Ground-state phase diagram of the hard-core lattice gas on the close-packed bilayer

The infinite close-packed bilayer consists of the integer points (x, y, z) with z = 0 or 1 and x − y ≡ z mod 3, with metric R² = x² + xy + y² + 2z². Each site has an occupation n = 0 or 1, and H = Σ V nᵢnⱼ − Σ μ nᵢ, counting each pair once, with couplings labelled by symmetry class. No two particles may form a pair of class 1.

class | R² | example | pairs per site
1 | 3 | (0,0,0) to (1,1,0), Δz = 0 | 3
1′ | 3 | (0,0,0) to (1,0,1), Δz = ±1 | 3/2
2 | 6 | (0,0,0) to (0,2,1) | 3/2
3 | 9 | (0,0,0) to (3,0,0), Δz = 0 | 3

Bound the ground-state energy per site, E₀, for all real V₁′, V₂, V₃ and μ.

With spatial averages θ = ⟨n⟩ and P = ⟨nᵢnⱼ⟩, the energy per site is E = −μθ + (3/2)V₁′P₁′ + (3/2)V₂P₂ + 3V₃P₃. An inequality that holds in every state of a small cluster can be averaged over all the cluster's symmetry images. That makes it a linear constraint on these moments in any configuration, periodic or not. Below, a, b, c, … are the values on a cluster's sites, in order, and brackets give the classes of their pairs.

On the right triangle a (0,0,0), b (3,0,0), c (1,0,1) [ac in class 1′; bc in 2; ab in 3], the integer N = b+c−a has ⟨N⟩ = θ and ⟨N²⟩ = 3θ − 2P₁′ + 2P₂ − 2P₃, so N(N−1) ≥ 0 gives L₁ = θ − P₁′ + P₂ − P₃ ≥ 0.
On the sites of L₁, (a−b+c)(a−b+c−1) ≥ 0 gives L₂ = θ + P₁′ − P₂ − P₃ ≥ 0.
On the regular tetrahedron a (2,−1,0), b (0,0,0), c (1,1,0), d (1,0,1) [ab, ac, bc excluded; ad, bd, cd in 1′], N = a+b+c−d has ⟨N⟩ = 2θ and ⟨N²⟩ = 4θ − 6P₁′, so N(N−1) ≥ 0 gives L₃ = θ − 3P₁′ ≥ 0.
On the tetrahedron a (0,0,0), b (1,1,0), c (−1,2,0), d (1,0,1) [ab, ac, bc excluded; ad, bd in 1′; cd in 2], N = a+b+c−d has ⟨N⟩ = 2θ and ⟨N²⟩ = 4θ − 4P₁′ − 2P₂, so N(N−1) ≥ 0 gives L₄ = θ − 2P₁′ − P₂ ≥ 0.
On the rhombus a (2,−1,0), b (0,0,0), c (3,0,0), d (1,1,0) [ab, ac, ad, bd, cd excluded; bc in 3], N = a+b+c+d has ⟨N⟩ = 4θ and ⟨N²⟩ = 4θ + 2P₃, so (N−1)(N−2) ≥ 0 gives L₅ = 1 − 4θ + P₃ ≥ 0.
On a (2,−1,0), b (0,0,0), c (3,0,0), d (1,1,0), e (1,0,1) [ab, ac, ad, bd, cd excluded; ae, be, de in 1′; ce in 2; bc in 3], N = a+b+c+d−e has ⟨N⟩ = 3θ and ⟨N²⟩ = 5θ − 6P₁′ − 2P₂ + 2P₃, so N(N−1) ≥ 0 gives L₆ = θ − 3P₁′ − P₂ + P₃ ≥ 0.
On the regular octahedron a (0,0,0), b (1,1,0), c (−1,2,0), d (1,0,1), e (−1,1,1), f (0,2,1) [ab, ac, bc, de, df, ef excluded; ad, ae, bd, bf, ce, cf in 1′; af, be, cd in 2], N = a+b+c+d+e+f has ⟨N⟩ = 6θ and ⟨N²⟩ = 6θ + 12P₁′ + 6P₂, so (N−1)(N−2) ≥ 0 gives L₇ = 1 − 6θ + 6P₁′ + 3P₂ ≥ 0.
On a (0,0,0), b (1,1,0), c (−1,2,0), d (0,3,0), e (1,0,1), f (−1,1,1), g (2,1,1), k (0,2,1), add these lines, whose means follow the arrows:
  −(a + b + c + e + f + k) → −6θ
  ae + af + be + bk + cf + ck → 6P₁′
  ak + bf + ce − dg → 2P₂
  ad + fg → 2P₃
Over 36 allowed states the least sum is −1, so L₈ = 1 − 6θ + 6P₁′ + 2P₂ + 2P₃ ≥ 0.
On a (2,−1,0), b (0,0,0), c (3,0,0), d (1,1,0), e (2,2,0), f (0,3,0), g (1,0,1), k (2,1,1), l (0,2,1), add:
  −(b + f + g + k + l) − 2(a + c + e) − 3d → −14θ
  ag + bg + dg + dk + dl + ek + fl → 7P₁′
  el + fk → 2P₂
  ae + bc + cf − bf → 2P₃
Over 56 allowed states the least sum is −3, so L₉ = 3 − 14θ + 7P₁′ + 2P₂ + 2P₃ ≥ 0.
On a (2,−1,0), b (0,0,0), c (3,0,0), d (1,1,0), e (−1,2,0), f (2,2,0), g (0,3,0), k (1,0,1), l (2,1,1), m (0,2,1), add:
  2(k + l + m) − 2(a + b + c + e + f + g) − 4d → −10θ
  −2(ak + bk + cl + dk + dl + dm + em + fl + gm) → −18P₁′
  −(al + bm + ck + ek + fm + gl) → −6P₂
  ae + af + bc + bg + cg + ef → 6P₃
Over 76 allowed states the least sum is −4, so L₁₀ = 2 − 5θ − 9P₁′ − 3P₂ + 3P₃ ≥ 0.
On a (2,−1,0), b (0,0,0), c (3,0,0), d (1,1,0), e (−1,2,0), f (0,3,0), g (0,−1,1), k (3,−1,1), l (1,0,1), m (−1,1,1), o (2,1,1), p (0,2,1), add:
  −(c + f + g + k) − 2(a + e + m + o) − 3(b + d + l + p) → −24θ
  ak + al + bg + bl + bm + ck + co + dl + do + dp + ep + fp → 12P₁′
  ao + bp + cl + dk → 4P₂
  ae + bc + bf + gp + kp + mo − (cf + gk) → 4P₃
Over 196 allowed states the least sum is −5, so L₁₁ = 5 − 24θ + 12P₁′ + 4P₂ + 4P₃ ≥ 0.

These, with the obvious P₁′ ≥ 0, P₂ ≥ 0 and P₃ ≥ 0, enclose a polytope with 10 vertices. As E is linear, its least value at a vertex bounds E₀ from below.

vertex | k with Lₖ = 0 | θ | P₁′ | P₂ | P₃ | E
I | 1, 2, 3, 4, 6 | 0 | 0 | 0 | 0 | 0
II | 1, 2, 3, 4, 5, 7, 9, 10 | 1/3 | 1/9 | 1/9 | 1/3 | (V₁′ + V₂ + 6V₃ − 2μ)/6
III | 1, 2, 7 | 1/6 | 0 | 0 | 1/6 | (3V₃ − μ)/6
IV | 3, 4, 6, 10 | 1/4 | 1/12 | 1/12 | 1/12 | (V₁′ + V₂ + 2V₃ − 2μ)/8
V | 3, 5, 6, 7, 8, 10, 11 | 1/4 | 1/12 | 0 | 0 | (V₁′ − 2μ)/8
VI | 2, 4, 5, 6, 8, 9, 10, 11 | 1/4 | 0 | 1/4 | 0 | (3V₂ − 2μ)/8
VII | 2, 7, 8, 9, 11 | 1/4 | 0 | 1/6 | 1/12 | (V₂ + V₃ − μ)/4
VIII | 7, 8 | 1/6 | 0 | 0 | 0 | −μ/6
IX | 1, 3, 7 | 1/4 | 1/12 | 0 | 1/6 | (V₁′ + 4V₃ − 2μ)/8
X | 5, 7, 9, 11 | 7/24 | 1/12 | 1/12 | 1/6 | (3V₁′ + 3V₂ + 12V₃ − 7μ)/24

Periodic structures realize these:
I: the empty lattice.
II: particles only where y ≡ 0 mod 3 (6-site cell).
III: particles only where 3x + z ≡ 0 mod 9 (6-site cell).
IV: particles only where y ≡ 0 mod 4 (8-site cell).
V: particles only at (0,0,0), (1,3,1), with periods (2,2,0), (−2,4,0) (8-site cell).
VI: particles only at (0,0,0), (0,2,1), with periods (2,2,0), (−2,4,0) (8-site cell).
VII: particles only where y + 2z ≡ 0 mod 4 (8-site cell).
VIII: particles only where 4x − y ≡ 0, 7 mod 18 (12-site cell).
IX: particles only where x + y + 4z ≡ 0, 3 mod 8 (16-site cell).
X: particles only at (0,0,0), (3,0,0), (0,3,0), (3,3,0), (1,0,1), (3,2,1), (−1,4,1), with periods (6,0,0), (0,6,0) (24-site cell).

As all 10 are realized, the bound is always exact. A realized vertex is a ground state wherever no adjacent vertex (in brackets) is lower, for example:
VIII: μ ≥ 0 (I), V₃ ≥ 0 (III), 3V₁′ ≥ 2μ (V), 9V₂ ≥ 2μ (VI), 3V₂ + 3V₃ ≥ μ (VII).
IX: 2μ ≥ V₁′ + 4V₃ (I), V₁′ + 4V₂ + 12V₃ ≥ 2μ (II), 2μ ≥ 3V₁′ (III), V₃ ≤ 0 (V).
X: V₁′ + V₂ + 12V₃ ≥ μ (II), μ ≥ 3V₂ + 12V₃ (V), 6V₂ + μ ≥ 3V₁′ + 12V₃ (VI), 3V₂ + μ ≥ 3V₁′ + 6V₃ (VII).

The last table starts from the box in which each moment has its own range, and admits the Lₖ by cluster size. It counts the region's vertices and those that a structure realizes. The searches whose results were kept took 0.4 s, with candidate clusters and inequalities already listed.

inequalities | vertices | realized | relative volume
none | 16 | 1 | 7680
up to 3 sites | 8 | 1 | 1920
up to 4 sites | 8 | 4 | 1.92
up to 5 sites | 8 | 4 | 1.87
up to 6 sites | 10 | 7 | 1.04
up to 8 sites | 10 | 8 | 1.02
up to 9 sites | 10 | 8 | 1.01
up to 10 sites | 10 | 9 | 1.002
up to 12 sites | 10 | 10 | 1.000